One qubit and two modes with transverse and longitudinal coupling

With Pauli matrices X, Y, Z and untruncated oscillators a and b, in units of a's quantum,
H = 0.25Z + a†a + 2b†b + 0.6X(a + a†) + Z(b + b†).
Bound the ground energy E from below, by sums of squares and by constraints on the ground state's moments.

Bounds are rounded outwards (lower ones down, upper ones up). Gaps and percentages come from the printed numbers, unless stated otherwise.

H is real and commutes with Z(−1)^(a†a). A Ritz state with up to 8 quanta gives E ≤ −0.90880624, which is S ≈ 0.659 below the uncoupled level at −0.250. Dropping the squares A†A with A = 0.6X + a and 2A†A with A = 0.5Z + b leaves −0.86 + 0.25Z, so E ≥ −1.1100, a gap of 0.31 S.

Any other squares A†A may be dropped too, if what remains acts on the qubit alone. Letting A combine a, a†, b, b† and qubit operators of the same symmetry gives −1.0289, closing 40% of that gap. Further terms in A, the best pair first, with the runners-up in brackets:
iYb and iYb†: −0.9357, 87% closed (in their place, the pair with iYa would reach about −0.9357 and that with Xa −0.9645).
Za and Za†: −0.9219, 93% closed (in their place, the pair with Xb would reach about −0.9243 and that with Xa −0.9314).
Xb and Xb†: −0.9159, 96% closed (in their place, the pair with Xa would reach about −0.9219 and that with iYa −0.9219).

Pruned and rounded, such a certificate is H = R + Σ Qᵢⱼvᵢ†vⱼ, with Q positive semidefinite and given by its lower triangle:
v = (X, iY, a, a†, Za, Za†, iYb, iYb†),
Q = [0.79; −0.139, 0.069; 0.502, −0.216, 0.735; 0.112, −0.015, 0.044, 0.021; 0.13, −0.031, 0.014, 0.045, 0.231; −0.071, 0.017, −0.045, −0.014, −0.044, 0.013; −0.886, −0.046, −0.016, −0.138, −0.016, 0.045, 1.965; −0.114, 0.046, −0.138, −0.016, −0.045, 0.016, 0, 0.035].
Expanding reproduces H's terms with oscillators, for example:
Xa: 0.502 + 0.112 − 0.031 + 0.017 = 0.6
Zb: 0.886 + 0.114 = 1
a†a: 0.735 + 0.021 + 0.231 + 0.013 = 1
b†b: 1.965 + 0.035 = 2
b: −0.046 + 0.046 = 0
iYa: −0.13 − 0.071 + 0.216 − 0.015 = 0
a²: 0.044 − 0.044 = 0
Za²: −0.045 + 0.045 = 0
Za†a: 2·0.014 − 2·0.014 = 0
Xab: −0.045 + 0.045 = 0
What remains is R = −0.928, so E ≥ −0.928. This short version closes 90% of the first gap.

Allowing every A that is linear in the oscillators is the same as minimizing ⟨H⟩ over moments of degree 2 with all ⟨A†A⟩ ≥ 0, and gives −0.9159. An eigenstate also has ⟨[H, O]⟩ = 0, which that optimum violates. For example, with shares from unrounded bounds:
[H, Zb] = −1 − 2Zb − 1.2i(Yab + Ya†b) has the mean 0.043. Imposed alone, it closes 8.7% of what is left.
[H, iYa] = −0.6Z + 0.5Xa − iYa − 1.2(Za² + Za†a) + 2(Xab + Xb†a) has the mean 0.014. Imposed alone, it closes under 1% of what is left.
[H, Xa] = −0.6 − Xa + 0.5iYa + 2i(Yab + Yb†a) has the mean 0.0060. Imposed alone, it closes under 1% of what is left.
A ground state has ⟨O†[H, O]⟩ ≥ 0 as well, since O cannot lower its energy. The cases that limit the fourth moments are
O = a²: ⟨1.2Xa†²a + 2a†²a²⟩ ≤ 0.
O = ab: ⟨Za†b†a + 0.6Xa†b†b + 3a†b†ab⟩ ≤ 0.
O = b²: ⟨2Zb†²b + 4b†²b²⟩ ≤ 0.

In the table O runs over the products whose commutator fits the degree, and ⟨Oᵢ†[H, Oⱼ]⟩ is a positive matrix.
constraints | moments | lower bound | gap/S | time
degree 2: squares | 17 | −0.9159 | 0.011 | 20 ms
and [H, O] | 17 | −0.9135 | 0.0071 | 20 ms
and O†[H, O] | 17 | −0.9135 | 0.0071 | 20 ms
degree 4: squares alone | 75 | −0.9159 | 0.011 | 50 ms
and O†[H, O] for O = a², ab, b² | 75 | −0.90895 | 2.2e-4 | 40 ms
and [H, O] | 75 | −0.908874 | 1.0e-4 | 40 ms
and O†[H, O] | 75 | −0.90880650 | 3.9e-7 | 70 ms
Squares of degree 4 alone gain nothing, as their quartic terms cannot cancel. The solver's residuals are bounded with the ground state's ‖aᵏψ‖ ≤ 0.6ᵏ and ‖bᵏψ‖ ≤ 0.5ᵏ, which follow from taking those powers for O. Maximizing ⟨H⟩ under the last row's constraints gives E ≤ −0.908758 with no trial state.

With ⟨H⟩ held below the Ritz bound, the sixth row encloses these moments of the equal mixture of ground states:
moment | first row's optimum (uncertified) | proved
⟨Z⟩ | −0.807 | [−0.8305, −0.8299]
⟨Xa⟩ | −0.310 | [−0.2962, −0.2959]
⟨Zb⟩ | −0.432 | [−0.4244, −0.4242]
⟨a²⟩ | 0.186 | [0.1775, 0.1778]
⟨a†a⟩ | 0.125 | [0.1138, 0.1142]
⟨b†b⟩ | 0.198 | [0.1942, 0.1944]